A sum of squares for the transverse-field Ising model on an open ladder of three rungs

Each site has a spin ½ with Pauli matrices X, Y, Z, and a string is a product of these. Enclose the lowest eigenvalue E₀ of
  (a) H = Z₁Z₂ + Z₁Z₃ + Z₂Z₄ + Z₃Z₄ + Z₃Z₅ + Z₄Z₆ + Z₅Z₆ − 5X₁ − 5X₂ − 4X₃ − 4X₄ − 5X₅ − 5X₆
  (b) H = 2Z₁Z₂ + 3Z₁Z₃ + 3Z₂Z₄ + 3Z₃Z₄ + 3Z₃Z₅ + 3Z₄Z₆ + 2Z₅Z₆ − 5X₁ − 5X₂ − 2X₃ − 2X₄ − 5X₅ − 5X₆

Bounds are rounded outwards (lower ones down, upper ones up). Unless stated otherwise, percentages come from the rounded numbers as printed.

(a) Giving each term its own lowest eigenvalue, E₀ ≥ −35. The aim is to write the energy as a constant plus squares A†A, whose means cannot be negative. H is unchanged by the site permutations (1 5)(2 6) and (1 2)(3 4)(5 6). Average the ground state over the group that these generate, and write ≃ between operators that then have equal means. Then H ≃ 2Z₁Z₂ + 4Z₁Z₃ + Z₃Z₄ − 20X₁ − 8X₃. In A†A, two strings with real coefficients leave a cross term only if they commute, and a relative factor i reverses that. Take
  A₁ = 10 + Z₁Z₂ + 2Z₂Z₄ − 10X₂
    A₁² = 205 + 20Z₁Z₂ + 40Z₂Z₄ − 200X₂ + 4Z₁Z₄ ≃ 205 + 20Z₁Z₂ + 40Z₁Z₃ − 200X₁ + 4Z₁Z₄
  A₂ = 5 + Z₃Z₄ − 5X₃
    A₂² = 51 + 10Z₃Z₄ − 50X₃
Let W = A₁² + A₂², and compare it with the energy term by term:
operator | coefficient in W | in 10H
Z₁Z₂ | 20 | 20
Z₁Z₃ | 40 | 40
Z₃Z₄ | 10 | 10
X₁ | −200 | −200
X₃ | −50 | −80
Z₁Z₄ | 4 | 0
1 | 205 + 51 = 256 | 0
So 10H ≃ W − 256 − 30X₃ − 4Z₁Z₄. As ⟨W⟩ ≥ 0 and no string's mean exceeds 1 in size, E₀ ≥ (−256 − 30 − 4)/10 = −29.

For an upper bound, take these blocks side by side (unnormalized, with Z = 1 on ↑):
  5|↑↑↑⟩ + 5|↑↑↓⟩ + 5|↑↓↑⟩ + 6|↑↓↓⟩ + 6|↓↑↑⟩ + 5|↓↑↓⟩ + 5|↓↓↑⟩ + 5|↓↓↓⟩ on sites 1, 2 and 3, with ⟨X₁⟩ = ⟨X₂⟩ = ⟨X₃⟩ = 110/111, ⟨Z₂⟩ = ⟨Z₃⟩ = 0, ⟨Z₁Z₂⟩ = ⟨Z₁Z₃⟩ = −11/111
  5|↑↑↑⟩ + 6|↑↑↓⟩ + 5|↑↓↑⟩ + 5|↑↓↓⟩ + 5|↓↑↑⟩ + 5|↓↑↓⟩ + 6|↓↓↑⟩ + 5|↓↓↓⟩ on sites 4, 5 and 6, with ⟨X₄⟩ = ⟨X₅⟩ = ⟨X₆⟩ = 110/111, ⟨Z₄⟩ = ⟨Z₅⟩ = 0, ⟨Z₄Z₆⟩ = ⟨Z₅Z₆⟩ = −11/111
A term's mean is the product of its parts' means in the blocks. This gives ⟨H⟩ = −11/111 − 11/111 − 11/111 − 11/111 − 5·(110/111) − 5·(110/111) − 4·(110/111) − 4·(110/111) − 5·(110/111) − 5·(110/111) = −3124/111 ≤ −28.1441.

Hence −29 ≤ E₀ ≤ −28.1441, a gap of 3.0% of the trial energy's depth below the spectrum's mean (at 0). Numerically (uncertified) E₀ ≈ −28.3939, so the lower bound has 71% of the slack. Of the unrounded lower bound's slack in the ground state, in shares rounded to add up, the squares in turn hold 14%, 12%, and the leftover terms 74%.

(b) Term by term, E₀ ≥ −43. Average as before. Then H ≃ 4Z₁Z₂ + 12Z₁Z₃ + 3Z₃Z₄ − 20X₁ − 4X₃. Take
  A₁ = 6 + 3Z₄Z₆ + Z₅Z₆ − 5X₆ − iZ₃Y₄
    A₁†A₁ = 72 + 36Z₄Z₆ + 12Z₅Z₆ − 60X₆ + 6Z₄Z₅ − 6Z₃X₄Z₆ ≃ 72 + 36Z₁Z₃ + 12Z₁Z₂ − 60X₁ + 6Z₁Z₄ − 6Z₁X₃Z₄
  A₂ = 6 + 3Z₃Z₄ − 3X₄ + 2iY₄Z₆ − 2Z₂Z₃
    A₂†A₂ = 62 + 36Z₃Z₄ − 36X₄ − 24Z₂Z₃ + 12Z₃X₄Z₆ − 12Z₂Z₄ + 12Z₄Z₆ + 12Z₂Z₃X₄ ≃ 62 + 36Z₃Z₄ − 36X₃ − 24Z₁Z₄ + 24Z₁X₃Z₄
Let W = 4A₁†A₁ + A₂†A₂:
operator | in W | in 12H
Z₁Z₂ | 4·12 = 48 | 48
Z₁Z₃ | 4·36 = 144 | 144
Z₃Z₄ | 36 | 36
X₁ | 4·(−60) = −240 | −240
X₃ | −36 | −48
Z₁Z₄ | 4·6 − 24 = 0 | 0
Z₁X₃Z₄ | 4·(−6) + 24 = 0 | 0
1 | 4·72 + 62 = 350 | 0
So 12H ≃ W − 350 − 12X₃. Thus E₀ ≥ (−350 − 12)/12 = −181/6 ≥ −30.1667.

For an upper bound, take these blocks side by side:
  3|↑↑⟩ + 7|↑↓⟩ + 2|↓↑⟩ + 3|↓↓⟩ on sites 1 and 2, with ⟨X₁⟩ = ⟨X₂⟩ = 54/71, ⟨Z₁⟩ = 45/71, ⟨Z₂⟩ = −45/71, ⟨Z₁Z₂⟩ = −35/71
  |↑↑⟩ + 6|↓↑⟩ + |↓↓⟩ on sites 3 and 4, with ⟨X₃⟩ = ⟨X₄⟩ = 6/19, ⟨Z₃⟩ = −18/19, ⟨Z₄⟩ = 18/19, ⟨Z₃Z₄⟩ = −17/19
  3|↑↑⟩ + 7|↑↓⟩ + 2|↓↑⟩ + 3|↓↓⟩ on sites 5 and 6, with ⟨X₅⟩ = ⟨X₆⟩ = 54/71, ⟨Z₅⟩ = 45/71, ⟨Z₆⟩ = −45/71, ⟨Z₅Z₆⟩ = −35/71
This gives ⟨H⟩ = 2·(−35/71) + 3·(45/71)·(−18/19) + 3·(−45/71)·(18/19) + 3·(−17/19) + 3·(−18/19)·(45/71) + 3·(18/19)·(−45/71) + 2·(−35/71) − 5·(54/71) − 5·(54/71) − 2·(6/19) − 2·(6/19) − 5·(54/71) − 5·(54/71) ≤ −28.3358.

Hence −30.1667 ≤ E₀ ≤ −28.3358, a gap of 6.5% of the trial energy's depth below the spectrum's mean (at 0). Numerically E₀ ≈ −28.8946, so the lower bound has 69% of the slack. The squares hold 21%, 40%, and the leftover terms 39%.